# A lower bound that keeps the on-site repulsion, by freezing one spin at a time: H₆⁻ on a cubic lattice with spacing 1.20 Å

H₆⁻, on the sites (0,0,1), (0,1,0), (0,1,1), (1,0,1), (1,1,0), (1,1,1) of a cubic lattice with spacing 1.20 Å. We keep all 7 electrons, in 6 atom-centred combinations of ROHF/6-31G orbitals of the doublet. They are 1 = s(H1), 2 = s(H2), 3 = s(H3), 4 = s(H4), 5 = s(H5), 6 = s(H6). Only the Coulomb integrals (pp|qq) are kept, and the mean field of the others is included in h.

H = Σ h_pq E_pq + ½ Σ (pq|rs) (E_pq E_rs − δ_qr E_ps), where E_pq = a†_p↑ a_q↑ + a†_p↓ a_q↓. It is defined by these rounded integrals, in units of 10 millihartree, with h_pq = h_qp and (pq|rs) = (qp|rs) = (rs|pq). Any others are zero.
h11 = −205, h22 = −205, h33 = −217, h44 = −205, h55 = −205, h66 = −217, h12 = −6, h13 = −18, h14 = −20, h16 = 3, h23 = −18, h25 = −20, h26 = 3, h34 = 3, h35 = 3, h36 = −22, h45 = −6, h46 = −18, h56 = −18
(11|11) = 70, (11|22) = 29, (11|33) = 36, (11|44) = 37, (11|55) = 23, (11|66) = 28, (22|22) = 70, (22|33) = 36, (22|44) = 23, (22|55) = 37, (22|66) = 28, (33|33) = 71, (33|44) = 28, (33|55) = 28, (33|66) = 37, (44|44) = 70, (44|55) = 29, (44|66) = 36, (55|55) = 70, (55|66) = 36, (66|66) = 71

Proved bounds are rounded outwards, gaps and percentages come from the printed bounds, and a number after “at most” is rounded up. Means, estimates and other approximate numbers below are rounded one at a time, so a list of them can miss its exact total in the last digit, and one that shows as zero may just be small.

The aim is to bound the lowest energy E of 7 electrons from below, by an argument whose matrices have only one row for each orbital. Write n1 = E_11, T12 = E_12 + E_21 and so on, and |A|² = A†A.

## A trial state

For an upper bound use a Gutzwiller state ψ. Start from the determinant with these molecular orbitals, given as unnormalized combinations of orbitals 1 to 6:
two electrons in each of (0, 0, −1, 18, 18, 20), (20, 1, 12, 10, −9, 0) and (1, 20, 12, −9, 10, 0)
one up electron in (−11, −11, 20, −11, −11, 20)
Expand it in occupations of the original orbitals, and multiply each term by g_p for every doubly occupied p, with g = (0.7, 0.7, 0.75, 0.7, 0.7, 0.75).
Summing exactly over its 280 determinants gives, for the occupations and the main hops,
⟨n1⟩ ≈ 1.18, ⟨n2⟩ ≈ 1.18, ⟨n3⟩ ≈ 1.14, ⟨n4⟩ ≈ 1.19, ⟨n5⟩ ≈ 1.19, ⟨n6⟩ ≈ 1.12, ⟨T12⟩ ≈ 0.35, ⟨T13⟩ ≈ 1.02, ⟨T14⟩ ≈ 1.20, ⟨T23⟩ ≈ 1.02, ⟨T25⟩ ≈ 1.20, ⟨T36⟩ ≈ 0.48, ⟨T45⟩ ≈ 0.37, ⟨T46⟩ ≈ 1.01, ⟨T56⟩ ≈ 1.01
The one-electron part of H has the mean −1602.306 and the repulsion 722.863, both rounded up, so E ≤ −879.44.

## Dropping the fluctuations

Measure the charges from round values near their means, δn = n − (1.2, 1.2, 1.1, 1.2, 1.2, 1.1), and let W = ½ Σ (pp|qq) δn_p δn_q, summed over all p and q. Then
H − W = −926.52 + 21.2 n1 + 21.2 n2 + 19.9 n3 + 21.2 n4 + 21.2 n5 + 19.9 n6 − 6 T12 − 18 T13 − 20 T14 + 3 T16 − 18 T23 − 20 T25 + 3 T26 + 3 T34 + 3 T35 − 22 T36 − 6 T45 − 18 T46 − 18 T56
Call the matrix of this one-electron operator F. Its eigenvalues, rounded down and checked exactly, are −24.71, 7.2, 8.66, 17.8, 47.2 and 68.43. The Coulomb matrix (pp|qq) is positive definite, so dropping W and filling the lowest levels gives Onsager's bound, E ≥ −926.52 − 2·24.71 + 2·7.2 + 2·8.66 + 17.8 = −926.42.

That is about 46.98 below the upper bound, and ⟨W⟩ in ψ accounts for 41.84 of it, because hopping keeps the charges fluctuating:
⟨δn1²⟩ ≈ 0.38, ⟨δn2²⟩ ≈ 0.38, ⟨δn3²⟩ ≈ 0.37, ⟨δn4²⟩ ≈ 0.38, ⟨δn5²⟩ ≈ 0.38, ⟨δn6²⟩ ≈ 0.37

## How much on-site repulsion can be kept

The next argument can handle on-site terms ½ u_p δn_p², so take as much of them out of W as leaves the rest a sum of squares. Then Σ u_p c_p² can't exceed Σ (pp|qq) c_p c_q for any charges c that add up to zero. The tightest limits from moving one charge between two orbitals, along with the tightest for each orbital, are
u1 + u3 ≤ 69, u1 + u4 ≤ 66, u2 + u3 ≤ 69, u2 + u5 ≤ 66, u3 + u6 ≤ 68
W is smallest on a pattern of charges near c = (−1, −1, 2, 1, 1, −2), which gives the limit u1 + u2 + 4 u3 + u4 + u5 + 4 u6 ≤ 300.
Each unit of u_p gains about ½ ⟨δn_p²⟩, and the estimates here use unrounded values. Equal values can go up to about 24.9, for an estimated gain of 28.3. By this estimate, it is better to spend where the fluctuation is largest for its coefficient in these limits. Within the limits from every possible c, we maximize a weighted sum of the √(u_p + ū), where ū is the limit for equal values. We try weighting by the fluctuations, and then by how fast each u_p raises the next argument's bound, and keep the u with the higher bound. Tuning numerically gives
u = (26, 26, 23, 26, 26, 23), with an estimated gain of 28.4.
With these values, the rest of W is smallest on a pattern of charges near c = (−2, −2, 3, 2, 2, −3), which gives the limit 4 u1 + 4 u2 + 9 u3 + 4 u4 + 4 u5 + 9 u6 ≤ 852.
The δn add up to zero, so eliminate δn6 from W′ = W − ½ Σ u_p δn_p² and complete the square in each of the others in turn. The weights are about 18, 12, 4.7, 1.1 and 1.1, all positive, so W′ ≥ 0, and dropping it leaves a Hubbard model.

## Freezing one spin at a time

Let z_p = n_p − 1 and s_pσ = 2 a†_pσ a_pσ − 1, which is ±1. Then ½ u_p z_p² = Δ_p (1 + s_p↑ s_p↓), with Δ = u/4. Following Langer and Mattis, give half of this interaction to each spin. The up electrons then move in a potential ±Δ_p that the down electrons set:
K↑ = Σ M_pq (a†_p↑ a_q↑ − ½ δ_pq), with M_pq = f_pq + δ_pq Δ_p s_p↓,
and likewise for K↓. Off the diagonal, f = F. On it, f_pp = F_pp − u_p z̄_p − μ − v_p, where z̄ = z − δn is roughly the mean of z, and μ is a chemical potential, which is tuned, and usually puts zero between the filled and empty eigenvalues of f, or near a half-filled one. The terms v_p z_p are held back to cancel ones that the squares will produce, so v is adjusted to match those, both before and after the squares are rounded. Take
Δ = (6.5, 6.5, 5.75, 6.5, 6.5, 5.75)
z̄ = (0.2, 0.2, 0.1, 0.2, 0.2, 0.1)
μ = 18
v = (−1.4, −1.4, −1.5, −1.2, −1.2, −1.5)
Then f has the diagonal (−0.6, −0.6, 1.1, −0.8, −0.8, 1.1). The constant gains tr F + Σ Δ + ½ Σ u z̄² + μ Σ z, and becomes −926.52 + 124.6 + 37.5 + 2.31 + 18 = −744.11. So
H ≥ K↑ + K↓ − 744.11 − 1.4 z1 − 1.4 z2 − 1.5 z3 − 1.2 z4 − 1.2 z5 − 1.5 z6

For two vectors χ and φ, let C = Σ χ_p a_p↑ and B = Σ (Mφ)_p a_p↑. The s_p↓ commute with every a_q↑, so B†B + BB† is just |Mφ|², and the terms with six fermion operators cancel between these two squares:
|wC + B|² + |wC† − B†|² = w² |χ|² + |Mφ|² + w ([C†, B] + [B†, C])
If the χ and φ run over dual bases, the commutators add up to 4K↑. Since s² = 1, |Mφ|² = φ·Qφ + 2 Σ Δ_p φ_p (fφ)_p s_p↓, where Q = f² + Δ². So, dividing by 4w and adding the two spins,
K↑ + K↓ ≥ −Σ (w |χ|² + φ·Qφ/w)/2 − Σ r_p z_p, with r_p = Δ_p Σ φ_p (fφ)_p/w,
where the unlabelled sums run over the basis, and each member has its own w > 0. Call the first sum the cost. The lower triangle of Q, rounded, is
1: 812
2: 340, 812
3: −27, −27, 1184
4: −80, 132, 739, 812
5: 132, −80, 739, 343, 812
6: 740, 740, −264, −23, −23, 1184

## Choosing the basis

The simplest choice makes χ = φ each orbital in turn, with w = √Q_pp. The cost is then about 28.5 + 28.5 + 34.4 + 28.5 + 28.5 + 34.4 = 182.8, which would give about −926.9 if the terms in z still cancelled. That wastes the off-diagonal part of Q. Replacing the basis vector φ⁽ᵏ⁾ by φ⁽ᵏ⁾ − x φ⁽ʲ⁾, and χ⁽ʲ⁾ by χ⁽ʲ⁾ + x χ⁽ᵏ⁾, keeps the bases dual. To second order it is best at x = Q_jk/(w_j (w_j + w_k)), where it gains Q_jk²/(2 w_j w_k (w_j + w_k)). These are the pairs with a Q_jk that is not rounded to zero, or the twelve largest if there are more, worked out from the unrounded Q.

| j, k | x | estimated gain |
| --- | --- | --- |
| 1, 2 | 0.21 | 1.25 |
| 1, 3 | −0.02 | 0.01 |
| 1, 4 | −0.05 | 0.07 |
| 1, 5 | 0.08 | 0.19 |
| 1, 6 | 0.41 | 4.43 |
| 2, 4 | 0.08 | 0.19 |
| 2, 5 | −0.05 | 0.07 |
| 2, 6 | 0.41 | 4.43 |
| 3, 4 | 0.34 | 4.43 |
| 3, 5 | 0.34 | 4.43 |
| 3, 6 | −0.11 | 0.43 |
| 4, 5 | 0.21 | 1.27 |

No basis can bring the cost below the trace of √Q, which is about 156.5. That is reached when Σ w χχᵀ = √Q, so take the χ from completing squares in √Q, which to first order gives the x above. We choose the basis before the last adjustment of v, and so with a Q slightly different from the one shown. The dual vectors φ form a triangular matrix. Round it to one decimal, move entries below its diagonal by 0.1 where that lowers the cost, and drop those that gain almost nothing. The χ are then the exact duals of the φ, and are shown rounded. Each w is near √(φ·Qφ/|χ|²), and each cost (w |χ|² + φ·Qφ/w)/2 is rounded up.

| φ | χ | φ·Qφ | w | cost |
| --- | --- | --- | --- | --- |
| (1, 0, 0, 0, 0, 0) | (1, 0.1, 0, −0.09, 0.099, 0.552) | 811.6 | 25 | 32.89 |
| (−0.1, 1, 0, 0, 0, 0) | (0, 1, 0, 0.1, −0.11, 0.498) | 752 | 24 | 30.91 |
| (0, 0, 1, 0, 0, 0) | (0, 0, 1, 0.5, 0.45, −0.21) | 1184.3 | 28 | 42.11 |
| (0.1, −0.1, −0.5, 1, 0, 0) | (0, 0, 0, 1, −0.1, 0.18) | 336 | 18 | 18.72 |
| (−0.1, 0.1, −0.5, 0.1, 1, 0) | (0, 0, 0, 0, 1, 0.2) | 343 | 18 | 18.89 |
| (−0.5, −0.5, 0.4, −0.2, −0.2, 1) | (0, 0, 0, 0, 0, 1) | 176.2 | 13 | 13.28 |

They give r ≈ (−1.38, −1.46, −1.45, −1.21, −1.23, −1.55). Since |z_p| ≤ 1, what is left of Σ (v_p − r_p) z_p is at least −0.22. Hence
E ≥ −744.11 − 32.89 − 30.91 − 42.11 − 18.72 − 18.89 − 13.28 − 0.22 = −901.13
which closes 54% of the gap between Onsager's bound and the upper bound.

## Where the slack is

The lower bound is at most 21.69 below the upper bound. Evaluating each nonnegative part in ψ shows where that slack lies.

| part | slack |
| --- | --- |
| W′, the repulsion that was dropped | 13.39 |
| the squares of the first row | 0.63 |
| the squares of the second row | 0.61 |
| the squares of the third row | 1.23 |
| the squares of the fourth row | 1.11 |
| the squares of the fifth row | 1.10 |
| the squares of the sixth row | 3.34 |
| rounding, and the leftover terms in z | 0.26 |
| rounding of the total and of the rows above | 0.02 |

## Result

So −901.13 ≤ E ≤ −879.44 is proved for this Hamiltonian. The window is 21.69 wide (about 217 millihartree). Diagonalizing in floating point gives E ≈ −880.91, which isn't part of the proof.

# The same method for H₆⁻ on a cubic lattice with spacing 2.20 Å

H₆⁻, on the sites (0,0,1), (0,1,0), (0,1,1), (1,0,1), (1,1,0), (1,1,1) of a cubic lattice with spacing 2.20 Å. We keep all 7 electrons, in 6 atom-centred combinations of ROHF/6-31G orbitals of the doublet. They are 1 = s(H1), 2 = s(H2), 3 = s(H3), 4 = s(H4), 5 = s(H5), 6 = s(H6). Only the Coulomb integrals (pp|qq) are kept, and the mean field of the others is included in h.

H = Σ h_pq E_pq + ½ Σ (pq|rs) (E_pq E_rs − δ_qr E_ps), where E_pq = a†_p↑ a_q↑ + a†_p↓ a_q↓. It is defined by these rounded integrals, in units of 10 millihartree, with h_pq = h_qp and (pq|rs) = (qp|rs) = (rs|pq). Any others are zero.
h11 = −146, h22 = −146, h33 = −155, h44 = −146, h55 = −146, h66 = −155, h12 = −1, h13 = −5, h14 = −6, h16 = 1, h23 = −5, h25 = −6, h26 = 1, h34 = 1, h35 = 1, h36 = −5, h45 = −1, h46 = −5, h56 = −5
(11|11) = 61, (11|22) = 17, (11|33) = 24, (11|44) = 24, (11|55) = 14, (11|66) = 17, (22|22) = 61, (22|33) = 24, (22|44) = 14, (22|55) = 24, (22|66) = 17, (33|33) = 61, (33|44) = 17, (33|55) = 17, (33|66) = 24, (44|44) = 61, (44|55) = 17, (44|66) = 24, (55|55) = 61, (55|66) = 24, (66|66) = 61

The aim is to bound the lowest energy E of 7 electrons from below, by an argument whose matrices have only one row for each orbital.

## A trial state

For an upper bound use a Gutzwiller state ψ. Start from the determinant with these molecular orbitals, given as unnormalized combinations of orbitals 1 to 6:
two electrons in each of (−7, 12, −1, 1, 20, 12), (12, −7, −1, 20, 1, 12) and (17, 17, 20, 0, 0, −6)
one up electron in (−2, −2, 5, −2, −2, 5)
Expand it in occupations of the original orbitals, and multiply each term by g_p for every doubly occupied p, with g = (0.35, 0.35, 0.3, 0.35, 0.35, 0.3).
Summing exactly over its 280 determinants gives, for the occupations and the main hops,
⟨n1⟩ ≈ 1.19, ⟨n2⟩ ≈ 1.19, ⟨n3⟩ ≈ 1.12, ⟨n4⟩ ≈ 1.18, ⟨n5⟩ ≈ 1.18, ⟨n6⟩ ≈ 1.13, ⟨T13⟩ ≈ 0.71, ⟨T14⟩ ≈ 1.05, ⟨T23⟩ ≈ 0.71, ⟨T25⟩ ≈ 1.05, ⟨T36⟩ ≈ 0.02, ⟨T46⟩ ≈ 0.71, ⟨T56⟩ ≈ 0.71
The one-electron part of H has the mean −1071.244 and the repulsion 466.421, both rounded up, so E ≤ −604.82.

## Dropping the fluctuations

Measure the charges from round values near their means, δn = n − (1.2, 1.2, 1.1, 1.2, 1.2, 1.1), and let W = ½ Σ (pp|qq) δn_p δn_q, summed over all p and q. Then
H − W = −653.41 + 7.8 n1 + 7.8 n2 + 6.4 n3 + 7.8 n4 + 7.8 n5 + 6.4 n6 − T12 − 5 T13 − 6 T14 + T16 − 5 T23 − 6 T25 + T26 + T34 + T35 − 5 T36 − T45 − 5 T46 − 5 T56
Its eigenvalues, rounded down and checked exactly, are −4.57, 2.8, 3.58, 6.76, 14.8 and 20.61. The Coulomb matrix (pp|qq) is positive definite, so dropping W and filling the lowest levels gives Onsager's bound, E ≥ −653.41 − 2·4.57 + 2·2.8 + 2·3.58 + 6.76 = −643.03.

That is about 38.21 below the upper bound, and ⟨W⟩ in ψ accounts for 26.07 of it, because hopping keeps the charges fluctuating:
⟨δn1²⟩ ≈ 0.23, ⟨δn2²⟩ ≈ 0.23, ⟨δn3²⟩ ≈ 0.19, ⟨δn4²⟩ ≈ 0.23, ⟨δn5²⟩ ≈ 0.23, ⟨δn6²⟩ ≈ 0.19

## How much on-site repulsion can be kept

The next argument can handle on-site terms ½ u_p δn_p², so take as much of them out of W as leaves the rest a sum of squares. Then Σ u_p c_p² can't exceed Σ (pp|qq) c_p c_q for any charges c that add up to zero. The tightest limits from moving one charge between two orbitals, along with the tightest for each orbital, are
u1 + u3 ≤ 74, u1 + u4 ≤ 74, u2 + u3 ≤ 74, u2 + u5 ≤ 74, u3 + u6 ≤ 74
W is smallest on a pattern of charges near c = (−1, −1, 2, 1, 1, −2), which gives the limit u1 + u2 + 4 u3 + u4 + u5 + 4 u6 ≤ 344.
Equal values can go up to about 28.5, for an estimated gain of 18.5. Tuning numerically gives
u = (28, 28, 28, 32, 32, 24), with an estimated gain of 18.7.
With these values, the rest of W is smallest on a pattern of charges near c = (−1, −1, 1, 1, 1, −1), which gives the limit u1 + u2 + u3 + u4 + u5 + u6 ≤ 178.
The δn add up to zero, so eliminate δn6 from W′ = W − ½ Σ u_p δn_p² and complete the square in each of the others in turn. The weights are about 18, 12, 3.9, 2.0 and 1.6, all positive, so W′ ≥ 0, and dropping it leaves a Hubbard model.

## Freezing one spin at a time

Take
Δ = (7, 7, 7, 8, 8, 6)
z̄ = (0.2, 0.2, 0.1, 0.2, 0.2, 0.1)
μ = 7
v = (−1.5, −1.8, −1.3, −2.1, −2, −1.3)
Then f has the diagonal (−3.3, −3, −2.1, −3.5, −3.6, −1.7). The constant gains tr F + Σ Δ + ½ Σ u z̄² + μ Σ z, and becomes −653.41 + 44 + 43 + 2.66 + 7 = −556.75. So
H ≥ K↑ + K↓ − 556.75 − 1.5 z1 − 1.8 z2 − 1.3 z3 − 2.1 z4 − 2 z5 − 1.3 z6

The lower triangle of Q, rounded, is
1: 123
2: 32, 121
3: 21, 20, 130
4: 31, 2, 48, 139
5: 2, 30, 48, 33, 140
6: 49, 49, −1, 20, 21, 116

## Choosing the basis

The simplest choice makes χ = φ each orbital in turn, with w = √Q_pp. The cost is then about 11.1 + 11.0 + 11.4 + 11.8 + 11.8 + 10.8 = 67.9, which would give about −624.7 if the terms in z still cancelled. That wastes the off-diagonal part of Q. These are the pairs with a Q_jk that is not rounded to zero, or the twelve largest if there are more, worked out from the unrounded Q.

| j, k | x | estimated gain |
| --- | --- | --- |
| 1, 2 | 0.13 | 0.19 |
| 1, 3 | 0.08 | 0.08 |
| 1, 4 | 0.12 | 0.16 |
| 1, 6 | 0.20 | 0.46 |
| 2, 3 | 0.08 | 0.07 |
| 2, 5 | 0.12 | 0.15 |
| 2, 6 | 0.21 | 0.47 |
| 3, 4 | 0.18 | 0.37 |
| 3, 5 | 0.18 | 0.37 |
| 4, 5 | 0.12 | 0.17 |
| 4, 6 | 0.08 | 0.07 |
| 5, 6 | 0.08 | 0.07 |

No basis can bring the cost below the trace of √Q, which is about 65.5. That is reached when Σ w χχᵀ = √Q, so take the χ from completing squares in √Q, which to first order gives the x above.

| φ | χ | φ·Qφ | w | cost |
| --- | --- | --- | --- | --- |
| (1, 0, 0, 0, 0, 0) | (1, 0.1, 0.11, 0.122, −0.056, 0.203) | 123 | 11 | 11.54 |
| (−0.1, 1, 0, 0, 0, 0) | (0, 1, 0.1, 0.02, 0.12, 0.2) | 115.8 | 10 | 11.12 |
| (−0.1, −0.1, 1, 0, 0, 0) | (0, 0, 1, 0.2, 0.22, −0.078) | 125.4 | 11 | 11.72 |
| (−0.1, 0, −0.2, 1, 0, 0) | (0, 0, 0, 1, 0.1, 0.01) | 121 | 11 | 11.06 |
| (0.1, −0.1, −0.2, −0.1, 1, 0) | (0, 0, 0, 0, 1, 0.1) | 118.2 | 11 | 10.93 |
| (−0.2, −0.2, 0.1, 0, −0.1, 1) | (0, 0, 0, 0, 0, 1) | 86 | 9.3 | 9.28 |

They give r ≈ (−1.583, −1.718, −1.362, −2.149, −1.967, −1.355). Since |z_p| ≤ 1, what is left of Σ (v_p − r_p) z_p is at least −0.37. Hence
E ≥ −556.75 − 11.54 − 11.12 − 11.72 − 11.06 − 10.93 − 9.28 − 0.37 = −622.77
which closes 53% of the gap between Onsager's bound and the upper bound.

## Where the slack is

The lower bound is at most 17.95 below the upper bound.

| part | slack |
| --- | --- |
| W′, the repulsion that was dropped | 7.32 |
| the squares of the first row | 1.46 |
| the squares of the second row | 1.35 |
| the squares of the third row | 2.03 |
| the squares of the fourth row | 1.56 |
| the squares of the fifth row | 1.50 |
| the squares of the sixth row | 2.32 |
| rounding, and the leftover terms in z | 0.41 |

## Result

So −622.77 ≤ E ≤ −604.82 is proved for this Hamiltonian. The window is 17.95 wide (about 180 millihartree). Diagonalizing in floating point gives E ≈ −605.98, which isn't part of the proof.

# The same method for H₇⁻ on a triangular lattice with spacing 1.45 Å

H₇⁻, on the sites (0,4), (1,2), (1,3), (1,4), (2,0), (2,1), (2,3) of a triangular lattice (axes at 60°) with spacing 1.45 Å. We keep all 8 electrons, in 7 atom-centred combinations of RHF/6-31G orbitals. They are 1 = s(H1), 2 = s(H2), 3 = s(H3), 4 = s(H4), 5 = s(H5), 6 = s(H6), 7 = s(H7). Only the Coulomb integrals (pp|qq) are kept, and the mean field of the others is included in h.

H = Σ h_pq E_pq + ½ Σ (pq|rs) (E_pq E_rs − δ_qr E_ps), where E_pq = a†_p↑ a_q↑ + a†_p↓ a_q↓. It is defined by these rounded integrals, in millihartree, with h_pq = h_qp and (pq|rs) = (qp|rs) = (rs|pq). Any others are zero.
h11 = −1806, h22 = −1968, h33 = −2206, h44 = −1920, h55 = −1499, h66 = −1836, h77 = −1867, h12 = −1, h13 = −124, h14 = −126, h15 = −5, h16 = 8, h17 = 56, h23 = −144, h24 = 34, h25 = 14, h26 = −136, h27 = 9, h34 = −92, h35 = 9, h36 = 7, h37 = −127, h45 = −8, h46 = 1, h47 = −126, h56 = −133, h57 = 6, h67 = −19
(11|11) = 648, (11|22) = 206, (11|33) = 331, (11|44) = 328, (11|55) = 104, (11|66) = 136, (11|77) = 205, (22|22) = 682, (22|33) = 352, (22|44) = 180, (22|55) = 206, (22|66) = 335, (22|77) = 203, (33|33) = 776, (33|44) = 330, (33|55) = 139, (33|66) = 211, (33|77) = 331, (44|44) = 725, (44|55) = 100, (44|66) = 136, (44|77) = 328, (55|55) = 644, (55|66) = 336, (55|77) = 121, (66|66) = 721, (66|77) = 182, (77|77) = 647

The aim is to bound the lowest energy E of 8 electrons from below, by an argument whose matrices have only one row for each orbital.

## A trial state

For an upper bound use a Gutzwiller state ψ. Start from the determinant with these molecular orbitals, given as unnormalized combinations of orbitals 1 to 7:
two electrons in each of (50, −1, 16, 26, 1, −4, −9), (−10, −1, 16, 26, 0, 0, 50), (0, 50, 25, −12, −4, 19, 0) and (1, −2, −6, 4, 50, 26, 0)
Expand it in occupations of the original orbitals, and multiply each term by g_p for every doubly occupied p, with g = (0.55, 0.65, 0.7, 0.65, 0.45, 0.75, 0.55).
Summing exactly over its 1225 determinants gives, for the occupations and the main hops,
⟨n1⟩ ≈ 1.35, ⟨n2⟩ ≈ 1.27, ⟨n3⟩ ≈ 0.84, ⟨n4⟩ ≈ 1.03, ⟨n5⟩ ≈ 1.22, ⟨n6⟩ ≈ 0.94, ⟨n7⟩ ≈ 1.34, ⟨T13⟩ ≈ 0.67, ⟨T14⟩ ≈ 1.05, ⟨T17⟩ ≈ −1.18, ⟨T23⟩ ≈ 1.37, ⟨T26⟩ ≈ 0.85, ⟨T34⟩ ≈ 0.69, ⟨T37⟩ ≈ 0.66, ⟨T47⟩ ≈ 1.08, ⟨T56⟩ ≈ 1.57
The one-electron part of H has the mean −15973.94 and the repulsion 6996.13, both rounded up, so E ≤ −8977.8.

## Dropping the fluctuations

Measure the charges from round values near their means, δn = n − (1.4, 1.3, 0.9, 1, 1.2, 0.9, 1.3), and let W = ½ Σ (pp|qq) δn_p δn_q, summed over all p and q. Then
H − W = −9301.77 + 184.6 n1 + 175.4 n2 + 142.4 n3 + 101.5 n4 + 50 n5 + 44 n6 + 136.4 n7 − T12 − 124 T13 − 126 T14 − 5 T15 + 8 T16 + 56 T17 − 144 T23 + 34 T24 + 14 T25 − 136 T26 + 9 T27 − 92 T34 + 9 T35 + 7 T36 − 127 T37 − 8 T45 + T46 − 126 T47 − 133 T56 + 6 T57 − 19 T67
Its eigenvalues, rounded down and checked exactly, are −164.3, −111.1, 45.9, 100.6, 201.4, 335.7 and 425.9. The Coulomb matrix (pp|qq) is positive definite, so dropping W and filling the lowest levels gives Onsager's bound, E ≥ −9301.77 − 2·164.3 − 2·111.1 + 2·45.9 + 2·100.6 = −9559.57.

That is about 581.8 below the upper bound, and ⟨W⟩ in ψ accounts for 470.1 of it, because hopping keeps the charges fluctuating:
⟨δn1²⟩ ≈ 0.32, ⟨δn2²⟩ ≈ 0.35, ⟨δn3²⟩ ≈ 0.38, ⟨δn4²⟩ ≈ 0.37, ⟨δn5²⟩ ≈ 0.28, ⟨δn6²⟩ ≈ 0.33, ⟨δn7²⟩ ≈ 0.32

## How much on-site repulsion can be kept

The next argument can handle on-site terms ½ u_p δn_p², so take as much of them out of W as leaves the rest a sum of squares. Then Σ u_p c_p² can't exceed Σ (pp|qq) c_p c_q for any charges c that add up to zero. The tightest limits from moving one charge between two orbitals, along with the tightest for each orbital, are
u1 + u4 ≤ 717, u2 + u3 ≤ 754, u2 + u6 ≤ 733, u3 + u7 ≤ 761, u4 + u7 ≤ 716, u5 + u6 ≤ 693
W is smallest on a pattern of charges near c = (−1, −3, 3, 1, −1, 3, −2), which gives the limit u1 + 9 u2 + 9 u3 + u4 + u5 + 9 u6 + 4 u7 ≤ 9808.
Equal values can go up to about 288, for an estimated gain of 338. Tuning numerically gives
u = (276, 316, 288, 328, 412, 240, 268), with an estimated gain of 355.
With these values, the rest of W is smallest on a pattern of charges near c = (1, −1, 0, −1, −2, 2, 1), which gives the limit u1 + u2 + u4 + 4 u5 + 4 u6 + u7 ≤ 3826.
The δn add up to zero, so eliminate δn7 from W′ = W − ½ Σ u_p δn_p² and complete the square in each of the others in turn. The weights are about 171, 124, 35, 6.7, 8.0 and 1.2, all positive, so W′ ≥ 0, and dropping it leaves a Hubbard model.

## Freezing one spin at a time

Take
Δ = (69, 79, 72, 82, 103, 60, 67)
z̄ = (0.4, 0.3, −0.1, 0, 0.2, −0.1, 0.3)
μ = 139
v = (−19.8, −19.4, 14.2, 4.5, −46.4, −5, −25)
Then f has the diagonal (−45, −39, 18, −42, −125, −66, −58). The constant gains tr F + Σ Δ + ½ Σ u z̄² + μ Σ z, and becomes −9301.77 + 834.3 + 532 + 59.24 + 139 = −7737.23. So
H ≥ K↑ + K↓ − 7737.23 − 19.8 z1 − 19.4 z2 + 14.2 z3 + 4.5 z4 − 46.4 z5 − 5 z6 − 25 z7

The lower triangle of Q, rounded, is
1: 41264
2: 13002, 48428
3: 7983, −1949, 66343
4: 15328, 9238, 28873, 49925
5: 0, 14283, −3316, 725, 44325
6: −2145, 11265, 19380, −2926, 23400, 44616
7: 25665, 15743, 8353, 17467, 1140, −233, 43472

## Choosing the basis

The simplest choice makes χ = φ each orbital in turn, with w = √Q_pp. The cost is then about 203 + 220 + 258 + 223 + 211 + 211 + 208 = 1534, which would give about −9271 if the terms in z still cancelled. That wastes the off-diagonal part of Q. These are the pairs with a Q_jk that is not rounded to zero, or the twelve largest if there are more, worked out from the unrounded Q.

| j, k | x | estimated gain |
| --- | --- | --- |
| 1, 2 | 0.15 | 4.5 |
| 1, 4 | 0.18 | 6.1 |
| 1, 7 | 0.31 | 18.9 |
| 2, 4 | 0.09 | 2.0 |
| 2, 5 | 0.15 | 5.1 |
| 2, 6 | 0.12 | 3.2 |
| 2, 7 | 0.17 | 6.3 |
| 3, 4 | 0.23 | 15.1 |
| 3, 6 | 0.16 | 7.4 |
| 3, 7 | 0.07 | 1.4 |
| 4, 7 | 0.18 | 7.6 |
| 5, 6 | 0.26 | 14.6 |

No basis can bring the cost below the trace of √Q, which is about 1435. That is reached when Σ w χχᵀ = √Q, so take the χ from completing squares in √Q, which to first order gives the x above.

| φ | χ | φ·Qφ | w | cost |
| --- | --- | --- | --- | --- |
| (1, 0, 0, 0, 0, 0, 0) | (1, 0.1, 0.09, 0.137, 0.01, 0.013, 0.324) | 41264 | 190 | 217.1 |
| (−0.1, 1, 0, 0, 0, 0, 0) | (0, 1, −0.1, 0.07, 0.1, 0.086, 0.107) | 46240 | 210 | 219.7 |
| (−0.1, 0.1, 1, 0, 0, 0, 0) | (0, 0, 1, 0.3, 0, 0.24, 0.03) | 64993 | 238 | 273.3 |
| (−0.1, −0.1, −0.3, 1, 0, 0, 0) | (0, 0, 0, 1, 0, −0.2, 0.1) | 35178 | 183 | 192.2 |
| (0, −0.1, 0, 0, 1, 0, 0) | (0, 0, 0, 0, 1, 0.3, 0) | 41953 | 196 | 213.9 |
| (0, −0.1, −0.3, 0.2, −0.3, 1, 0) | (0, 0, 0, 0, 0, 1, 0) | 24188 | 155 | 155.6 |
| (−0.3, −0.1, 0, −0.1, 0, 0, 1) | (0, 0, 0, 0, 0, 0, 1) | 28013 | 167 | 167.4 |

They give r ≈ (−20.0, −19.8, 13.9, 4.0, −46.2, −5.6, −25.3). Since |z_p| ≤ 1, what is left of Σ (v_p − r_p) z_p is at least −2.5. Hence
E ≥ −7737.23 − 217.1 − 219.7 − 273.3 − 192.2 − 213.9 − 155.6 − 167.4 − 2.5 = −9178.93
which closes 65% of the gap between Onsager's bound and the upper bound.

## Where the slack is

The lower bound is at most 201.2 below the upper bound.

| part | slack |
| --- | --- |
| W′, the repulsion that was dropped | 115.2 |
| the squares of the first row | 11.6 |
| the squares of the second row | 12.9 |
| the squares of the third row | 9.2 |
| the squares of the fourth row | 9.8 |
| the squares of the fifth row | 15.2 |
| the squares of the sixth row | 12.2 |
| the squares of the seventh row | 11.9 |
| rounding, and the leftover terms in z | 3.0 |
| rounding of the total and of the rows above | 0.2 |

## Result

So, rounding outwards, −9179.0 ≤ E ≤ −8977.8 is proved for this Hamiltonian. The window is 201.2 millihartree wide. Diagonalizing in floating point gives E ≈ −8989.4, which isn't part of the proof.